Masses 1, 2 and 4 with charges 3, 1 and 2 in a 3D trap, at coupling 0.2

In the 3D continuum (ħ = 1), with no exchange symmetry imposed,
H = p₁²/2 + p₂²/4 + p₃²/8 + 3r₁²/2 + r₂²/2 + r₃² + 0.6/r₁₂ + 1.2/r₁₃ + 0.4/r₂₃.
Bound the lowest energy E.

Final and intermediate bounds are rounded outwards (lower ones down, upper ones up), with their coefficients rounded in the safe direction. Gaps come from the printed bounds.

1. No repulsion. Dropping the positive repulsion leaves independent oscillators, so E ≥ (3/2)(√3 + √2/2 + √2/2) ≥ 4.719.

2. Tangents. By convexity in r², g/r ≥ 3g/(2d) − gr²/(2d³):
d = 1.5: 0.6/r₁₂ ≥ 0.6 − 0.178r₁₂²/2
d = 1.4: 1.2/r₁₃ ≥ 1.2857 − 0.438r₁₃²/2
d = 1.4: 0.4/r₂₃ ≥ 0.4285 − 0.146r₂₃²/2
The potential is then at least 2.3142 + Σ Kᵢⱼrᵢ·rⱼ/2, with K = [2.384, 0.178, 0.438; 0.178, 0.676, 0.146; 0.438, 0.146, 1.416].

3. A sum of squares. For symmetric B and the mass matrix M, Σ ‖(∇ⱼ + (Br)ⱼ)ψ‖²/(2mⱼ) ≥ 0 says that the kinetic energy plus r·BM⁻¹Br/2 is at least (3/2)Σ Bᵢᵢ/mᵢ. B = [1.53, 0.08, 0.2; 0.08, 1.14, 0.11; 0.2, 0.11, 2.32] leaves
K − BM⁻¹B = [0.0299, 0.0045, 0.0116; 0.0045, 0.016775, 0.0035; 0.0116, 0.0035, 0.02435],
which is diagonally dominant, hence nonnegative. Dropping it, E ≥ 2.3142 + (3/2)(1.53 + 1.14/2 + 2.32/4) ≥ 6.334.

4. A Gaussian trial state. In exp(−r·Cr/20), ⟨pᵢ²⟩ = 0.15Cᵢᵢ, and each Cartesian component has the covariance 5C⁻¹. A component of rᵢⱼ has the variance σ² = 5(C⁻¹ᵢᵢ + C⁻¹ⱼⱼ − 2C⁻¹ᵢⱼ), and ⟨1/rᵢⱼ⟩ = √(2/π)/σ. Take C = [15, 1, 3; 1, 11, 1; 3, 1, 22], whose leading minors are 15, 164, 3500, with C⁻¹ = [241, −19, −32; −19, 321, −12; −32, −12, 164]/3500.
Kinetic energy: 0.075(15 + 11/2 + 22/4) = 1.95
Trap: (15/2)(3·241 + 321 + 2·164)/3500 = 2.94
Repulsion: √(1400/π)·(0.6/√600 + 1.2/√469 + 0.4/√509) ≤ 2.0611
So E ≤ 1.95 + 2.94 + 2.0611 ≤ 6.952.

Result: 6.334 ≤ E ≤ 6.952. The gap is 27.7% of the trial energy's rise above step 1, 2.233.

Second case. With no exchange symmetry imposed,
H = p₁²/2 + p₂²/4 + p₃²/8 + 3r₁²/2 + r₂²/2 + r₃² + 1.5/r₁₂ + 3/r₁₃ + 1/r₂₃.

1. No repulsion. As in the last case.

2. Tangents. By convexity in r², g/r ≥ 3g/(2d) − gr²/(2d³):
d = 1.7: 1.5/r₁₂ ≥ 1.3235 − 0.306r₁₂²/2
d = 1.6: 3/r₁₃ ≥ 2.8125 − 0.733r₁₃²/2
d = 1.6: 1/r₂₃ ≥ 0.9375 − 0.245r₂₃²/2
The potential is then at least 5.0735 + Σ Kᵢⱼrᵢ·rⱼ/2, with K = [1.961, 0.306, 0.733; 0.306, 0.449, 0.245; 0.733, 0.245, 1.022].

3. A sum of squares. B = [1.37, 0.16, 0.39; 0.16, 0.89, 0.2; 0.39, 0.2, 1.82] leaves
K − BM⁻¹B = [0.033275, −0.0039, 0.00525; −0.0039, 0.01735, 0.0026; 0.00525, 0.0026, 0.0218],
which is diagonally dominant, hence nonnegative. Dropping it, E ≥ 5.0735 + (3/2)(1.37 + 0.89/2 + 1.82/4) ≥ 8.478.

4. A Gaussian trial state. Take C = [13, 2, 5; 2, 9, 2; 5, 2, 17], whose leading minors are 13, 113, 1684, with C⁻¹ = [149, −24, −41; −24, 196, −16; −41, −16, 113]/1684.
Kinetic energy: 0.075(13 + 9/2 + 17/4) ≤ 1.6313
Trap: (15/2)(3·149 + 196 + 2·113)/1684 ≤ 3.8703
Repulsion: √(673.6/π)·(1.5/√393 + 3/√344 + 1/√341) ≤ 4.2694
So E ≤ 1.6313 + 3.8703 + 4.2694 = 9.771.

Result: 8.478 ≤ E ≤ 9.771. The gap is 25.6% of the trial energy's rise above step 1, 5.052.

Third case. With no exchange symmetry imposed,
H = p₁²/2 + p₂²/4 + p₃²/8 + 3r₁²/2 + r₂²/2 + r₃² + 3/r₁₂ + 6/r₁₃ + 2/r₂₃.

1. No repulsion. Dropping the positive repulsion leaves independent oscillators, so E ≥ (3/2)(√3 + √2/2 + √2/2) ≥ 4.71.

2. Tangents. By convexity in r², g/r ≥ 3g/(2d) − gr²/(2d³):
d = 2: 3/r₁₂ ≥ 2.25 − 0.375r₁₂²/2
d = 1.9: 6/r₁₃ ≥ 4.736 − 0.875r₁₃²/2
d = 2: 2/r₂₃ ≥ 1.5 − 0.25r₂₃²/2
The potential is then at least 8.486 + Σ Kᵢⱼrᵢ·rⱼ/2, with K = [1.75, 0.375, 0.875; 0.375, 0.375, 0.25; 0.875, 0.25, 0.875].

3. A sum of squares. B = [1.28, 0.21, 0.51; 0.21, 0.79, 0.18; 0.51, 0.18, 1.53] leaves
K − BM⁻¹B = [0.024525, 0.0003, 0.008225; 0.0003, 0.01075, 0.00295; 0.008225, 0.00295, 0.013475],
which is diagonally dominant, hence nonnegative. Dropping it, E ≥ 8.486 + (3/2)(1.28 + 0.79/2 + 1.53/4) ≥ 11.57.

4. A Gaussian trial state. Take C = [12, 2, 6; 2, 7, 2; 6, 2, 13], whose leading minors are 12, 80, 788, with C⁻¹ = [87, −14, −38; −14, 120, −12; −38, −12, 80]/788.
Kinetic energy: 0.075(12 + 7/2 + 13/4) ≤ 1.407
Trap: (15/2)(3·87 + 120 + 2·80)/788 ≤ 5.150
Repulsion: √(315.2/π)·(3/√235 + 6/√243 + 2/√224) ≤ 7.155
So E ≤ 1.407 + 5.150 + 7.155 ≤ 13.72.

Result: 11.57 ≤ E ≤ 13.72. The gap is 23.9% of the trial energy's rise above step 1, 9.01.